One electron on the bare nuclei of C₂H₃NO₂ (SMILES O=NC1CO1)

The 8 nuclei of C₂H₃NO₂ are fixed by this idealized Z-matrix, in bohr and degrees:
O1
N2 O1 2.35
C3 N2 2.75 O1 111
C4 C3 2.85 N2 118 O1 90
O5 C4 2.7 C3 58 N2 105
H6 C3 2.05 N2 116 O1 −60
H7 C4 2.05 C3 119 O5 −105
H8 C4 2.05 C3 118 O5 105
One nonrelativistic electron in ℝ³ has H = −½Δ − Σ Zᵢ/rᵢ in atomic units. We enclose the deepest levels of this ion, C₂H₃NO₂³⁷⁺.

Bounds are rounded outwards (lower ones down, upper ones up). Percentages come from the printed numbers.

Near a nucleus Z, the other 7 attract by Φ + U₁ + U₂ + …, where the multipole Uₗ has the angular mean square (Mₗrˡ)²/(2l+1), so M₁ is the field. Its 1s level should be near e = −Z²/2 − Φ. Distances are shown rounded, but all sums use them unrounded.
O1: Φ = 7/2.35 + 6/4.21 + 6/5.95 + 8/6.57 + 1/4.93 + 1/6.11 + 1/7.37 ≈ 7.131, so e ≈ −39.131. The fields, 1.3 from N2, 0.34 from C3, 0.19 from O5, 0.17 from C4 and 3 more, combine to M₁ = 1.91; M₂ = 0.610 and M₃ = 0.231.
N2: Φ = 8/2.35 + 6/2.75 + 6/4.80 + 8/4.62 + 1/4.09 + 1/5.17 + 1/6.54 ≈ 9.158, so e ≈ −33.658. The fields, 1.4 from O1, 0.79 from C3, 0.37 from O5, 0.26 from C4 and 3 more, combine to M₁ = 1.52; M₂ = 0.648 and M₃ = 0.330.
C3: Φ = 8/4.21 + 7/2.75 + 6/2.85 + 8/2.69 + 1/2.05 + 1/4.24 + 1/4.22 ≈ 10.482, so e ≈ −28.482. The fields, 1.1 from O5, 0.93 from N2, 0.74 from C4, 0.45 from O1 and 3 more, combine to M₁ = 1.15; M₂ = 0.533 and M₃ = 0.295.
C4: Φ = 8/5.95 + 7/4.80 + 6/2.85 + 8/2.7 + 1/4.24 + 2×1/2.05 ≈ 9.082, so e ≈ −27.082. The fields, 1.1 from O5, 0.74 from C3, 0.30 from N2, 0.24 from H7 and 3 more, combine to M₁ = 1.73; M₂ = 0.426 and M₃ = 0.229.
O5: Φ = 8/6.57 + 7/4.62 + 6/2.69 + 6/2.7 + 2×1/4.06 + 1/4.05 ≈ 7.920, so e ≈ −39.920. The fields, 0.83 from C3, 0.82 from C4, 0.33 from N2, 0.19 from O1 and 3 more, combine to M₁ = 1.91; M₂ = 0.424 and M₃ = 0.121.

Cutting space into disjoint balls and their exterior, with Neumann conditions, lowers every level. For a nucleus alone in a ball of radius d, the slopes of hydrogen's regular s and p solutions at Zd give floors, in units of Z²: O (d = 1) has its first two levels above −0.501×64 and −0.159×64; N (d = 0.8) has its first two levels above −0.503×49 and −0.181×49; C (d = 0.9) has its first two levels above −0.504×36 and −0.183×36; H (d = 0.6) has no level under −2.557. In C3's ball the others attract by at most Σ Z/(distance − 0.9) ≈ 8/3.31 + 7/1.85 + 6/1.95 + 8/1.79 + 1/1.15 + 1/3.34 + 1/3.32, which rounds up to 15.3. The exterior's potential is harmonic, so it is lowest on some ball's surface. For each ball, here are that attraction, the floors under its first two levels, and the floor under the potential on its surface.
ball | others | first | second | surface
O1 | 10.4 | −42.5 | −20.6 | −18.4
N2 | 12.6 | −37.3 | −21.5 | −21.4
C3 | 15.3 | −33.5 | −21.9 | −22.0
C4 | 13.0 | −31.2 | −19.6 | −19.7
O5 | 11.5 | −43.6 | −21.7 | −19.5
H6 (the worst H) | 12.4 | −15.0 | – | −14.1
So at most 5 levels lie under ρ = −22, set by C3's surface, and the ground energy is at least −43.6, against −722 for the united atom.

With that count, Temple's lower bound lies about σ²/(−22 − e) under the energy of a trial function with variance σ². A plain 1s has σ² ≈ M₁²/Z² + 9M₂²/2Z⁴ + 45M₃²/Z⁶. The factor 1 + Σ Uₗ(1/(lZ²) + r/((l+1)Z)), over l ≤ L, cancels those multipoles and gains about 9M₁²/4Z⁴ + 15M₂²/2Z⁶ + 525M₃²/8Z⁸.
O1: σ² ≈ 1.91²/64 + 0.610²/910 + 0.231²/5825 ≈ 0.057, and with every remainder bounded it is at most 0.058, costing 0.058/17.1 = 0.0034. Polarizing gains 0.0020 + 1.1×10⁻⁵ + 2.1×10⁻⁷, and leaves σ² ≤ 0.00060, 4.7×10⁻⁵, 3.4×10⁻⁵ for L = 1, 2, 3.
N2: σ² ≈ 1.52²/49 + 0.648²/534 + 0.330²/2614 ≈ 0.048, and with every remainder bounded it is at most 0.048, costing 0.048/11.7 = 0.0041. Polarizing gains 0.0022 + 2.7×10⁻⁵ + 1.2×10⁻⁶, and leaves σ² ≤ 0.00087, 9.7×10⁻⁵, 4.2×10⁻⁵ for L = 1, 2, 3.
C3: σ² ≈ 1.15²/36 + 0.533²/288 + 0.295²/1037 ≈ 0.038, and with every remainder bounded it is at most 0.039, costing 0.039/6.48 = 0.0060. Polarizing gains 0.0023 + 4.6×10⁻⁵ + 3.4×10⁻⁶, and leaves σ² ≤ 0.0012, 0.00018, 5.9×10⁻⁵ for L = 1, 2, 3.
C4: σ² ≈ 1.73²/36 + 0.426²/288 + 0.229²/1037 ≈ 0.084, and with every remainder bounded it is at most 0.084, costing 0.084/5.08 = 0.017. Polarizing gains 0.0052 + 2.9×10⁻⁵ + 2.0×10⁻⁶, and leaves σ² ≤ 0.0015, 0.00033, 0.00026 for L = 1, 2, 3.
O5: σ² ≈ 1.91²/64 + 0.424²/910 + 0.121²/5825 ≈ 0.057, and with every remainder bounded it is at most 0.058, costing 0.058/17.9 = 0.0032. Polarizing gains 0.0020 + 5.1×10⁻⁶ + 5.7×10⁻⁸, and leaves σ² ≤ 0.00033, 3.4×10⁻⁵, 3.1×10⁻⁵ for L = 1, 2, 3.

Lehmann's method treats the 5 functions together: if (H−λ)(H−ρ) is negative on the span of m of them, m levels lie between λ and ρ. Terms between sites are bounded by Cauchy–Schwarz. This and Ritz's upper bounds take 0.5 s of interval arithmetic. The table has each level's enclosure without polarization, its widths before rounding as L grows, and the best enclosure.
level | near | L=0 | widths at L=1, 2, 3 | best | width/Φ
1 | O5 | [−39.9237, −39.9204] | 2×10⁻⁵, 2×10⁻⁶, 1×10⁻⁶ | [−39.922422, −39.922420] | 3×10⁻⁵%
2 | O1 | [−39.1342, −39.1307] | 3×10⁻⁵, 3×10⁻⁶, 2×10⁻⁶ | [−39.132832, −39.132829] | 4×10⁻⁵%
3 | N2 | [−33.6617, −33.6575] | 7×10⁻⁵, 8×10⁻⁶, 3×10⁻⁶ | [−33.659762, −33.659758] | 4×10⁻⁵%
4 | C3 | [−28.4875, −28.4815] | 0.0002, 3×10⁻⁵, 9×10⁻⁶ | [−28.483906, −28.483896] | 0.0001%
5 | C4 | [−27.099, −27.081] | 0.0003, 6×10⁻⁵, 5×10⁻⁵ | [−27.08696, −27.08690] | 0.0007%

The O levels spread over at least 0.789, from O5 up to O1. The C levels spread over at least 1.39, from C3 up to C4. To more digits C4's e is in [−27.0816670, −27.0816669], so level 5 lies between 0.00523 and 0.00530 below it. The balls' −43.6 was 9.2% too low.